Counting the levels of NHe⁸⁺ under −2 at R = 1.5

An electron in ℝ³ has H = −½Δ − 7/r_A − 2/r_B in atomic units, with A and B fixed 1.5 apart. How many states, not counting spin, lie below E = −2?

Intervals for energies are rounded outwards (lower ends down, upper ends up). The percentage comes from the printed numbers.

The united atom, of charge 9, has n < 9/2 there, or 1 + 4 + 9 + 16 = 30 states. The classical phase space holds 28.5. None of this is a proof.

With ξ = (r_A+r_B)/1.5, η = (r_B−r_A)/1.5 and axial angular momentum ±m, 2r_Ar_B(H + 2) splits into
X = −∂(ξ²−1)∂ + m²/(ξ²−1) + 2.25(ξ²−1) − 13.5ξ and Y = −∂(1−η²)∂ + m²/(1−η²) + 2.25(1−η²) − 7.5η.
Its positive prefactor keeps the number of negative directions, so each pair of eigenvalues with αᵢ + βⱼ < 0 is one level under −2, whose united-atom name has l = j+m and n = i+l+1. On Laguerre and Legendre series X and Y are diagonal plus squares. Dropping all squares gives αᵢ ≥ 3(2i+m+1) − m²/4 − 29.25 and βⱼ ≥ l(l+1) − 7.5. Keeping the squares among the first N and L coefficients raises these floors, and setting the other coefficients to zero gives ceilings. That brackets the number of levels at each m:
N | L | m=0 | m=1 | m=2 | m=3 | m≥4 | states | time
0 | 0 | 0–25 | 0–17 | 0–9 | 0–5 | 0–1 | 0–89 | 1 ms
2 | 3 | 6–20 | 5–11 | 3–5 | 1 | 0 | 24–54 | 9 ms
3 | 5 | 9–14 | 6–7 | 3 | 1 | 0 | 29–36 | 10 ms
4 | 7 | 10–11 | 6 | 3 | 1 | 0 | 30–31 | 10 ms
5 | 9 | 10 | 6 | 3 | 1 | 0 | 30 | 20 ms

Here are the eigenvalues, each certified to a unit in its last place, and the last β with which each α has a negative sum. All of them grow with m, so the first empty m ends the list.
m = 0: α = −18.4, −12.6, −6.2, 2.8, 13.9, …; β = −3.3, 4.0, 8.4, 13.7, 21.5, …. −18.4 pairs up to 13.7 (1sσ to 4fσ); −12.6 pairs up to 8.4 (2sσ to 4dσ); −6.2 pairs up to 4.0 (3sσ, 4pσ); 2.8 pairs up to −3.3 (4sσ).
m = 1: α = −18.1, −10.8, −2.5, 7.7, …; β = 1.2, 7.7, 13.7, 21.5, …. −18.1 pairs up to 13.7 (2pπ to 4fπ); −10.8 pairs up to 7.7 (3pπ, 4dπ); −2.5 pairs up to 1.2 (4pπ).
m = 2: α = −17.3, −8.7, 1.0, …; β = 6.5, 13.5, 21.5, …. −17.3 pairs up to 13.5 (3dδ, 4fδ); −8.7 pairs up to 6.5 (4dδ).
m = 3: α = −16.3, −6.5, …; β = 13.2, 21.5, …. −16.3 pairs up to 13.2 (4fφ).
m = 4: α = −15.1, …; β = 21.5, …. No sum is negative.
That makes exactly 10 + 2×(6 + 3 + 1) = 30 states.

The last level in is 4sσ, in [−2.043, −2.042], and the first out is 5fσ, in [−1.822, −1.821]. Phase space was 5.0% too low.

At R = 3, X's last terms become 9(ξ²−1) − 27ξ, and Y's 9(1−η²) − 15η.
m = 0: α = −26.17, −17.96, −5.70, 9.61, …; β = −7.67, 5.56, 14.35, 18.67, 25.85, 35.42, …. −26.17 pairs up to 25.85 (1sσ to 5gσ); −17.96 pairs up to 14.35 (2sσ to 4dσ); −5.70 pairs up to 5.56 (3sσ, 4pσ).
m = 1: α = −23.8, −12.9, 1.1, …; β = −0.1, 11.4, 18.8, 25.9, …. −23.8 pairs up to 18.8 (2pπ to 4fπ); −12.9 pairs up to 11.4 (3pπ, 4dπ).
m = 2: α = −20.82, −7.83, 7.76, …; β = 7.74, 17.98, 26.19, …. −20.82 pairs up to 17.98 (3dδ, 4fδ); −7.83 pairs up to 7.74 (4dδ).
m = 3: α = −17.5, −2.8, …; β = 16.2, 26.2, …. −17.5 pairs up to 16.2 (4fφ).
m = 4: α = −13.9, …; β = 25.7, …. No sum is negative.
That makes exactly 10 + 2×(5 + 3 + 1) = 28 states. From R = 1.5, the list gains 5gσ but loses 4pπ and 4sσ.

At R = 6, X's last terms become 36(ξ²−1) − 54ξ, and Y's 36(1−η²) − 30η.
m = 0: α = −46.1, −26.9, −3.2, 24.1, …; β = −16.6, 8.5, 29.4, 37.5, 43.9, 52.1, …. −46.1 pairs up to 43.9 (1sσ to 5gσ); −26.9 pairs up to 8.5 (2sσ, 3pσ); −3.2 pairs up to −16.6 (3sσ).
m = 1: α = −37.8, −16.1, 9.6, …; β = −3.1, 20.1, 38.2, …. −37.8 pairs up to 20.1 (2pπ, 3dπ); −16.1 pairs up to −3.1 (3pπ).
m = 2: α = −29.2, −5.2, …; β = 10.6, 31.8, …. −29.2 pairs up to 10.6 (3dδ).
m = 3: α = −20.3, …; β = 24.5, …. No sum is negative.
That makes exactly 8 + 2×(3 + 1) = 16 states. From R = 1.5, the list gains 5gσ but loses 4fφ, 4fδ, 4fπ, 4dδ, 4dπ, 4dσ, 4pπ, 4pσ and 4sσ.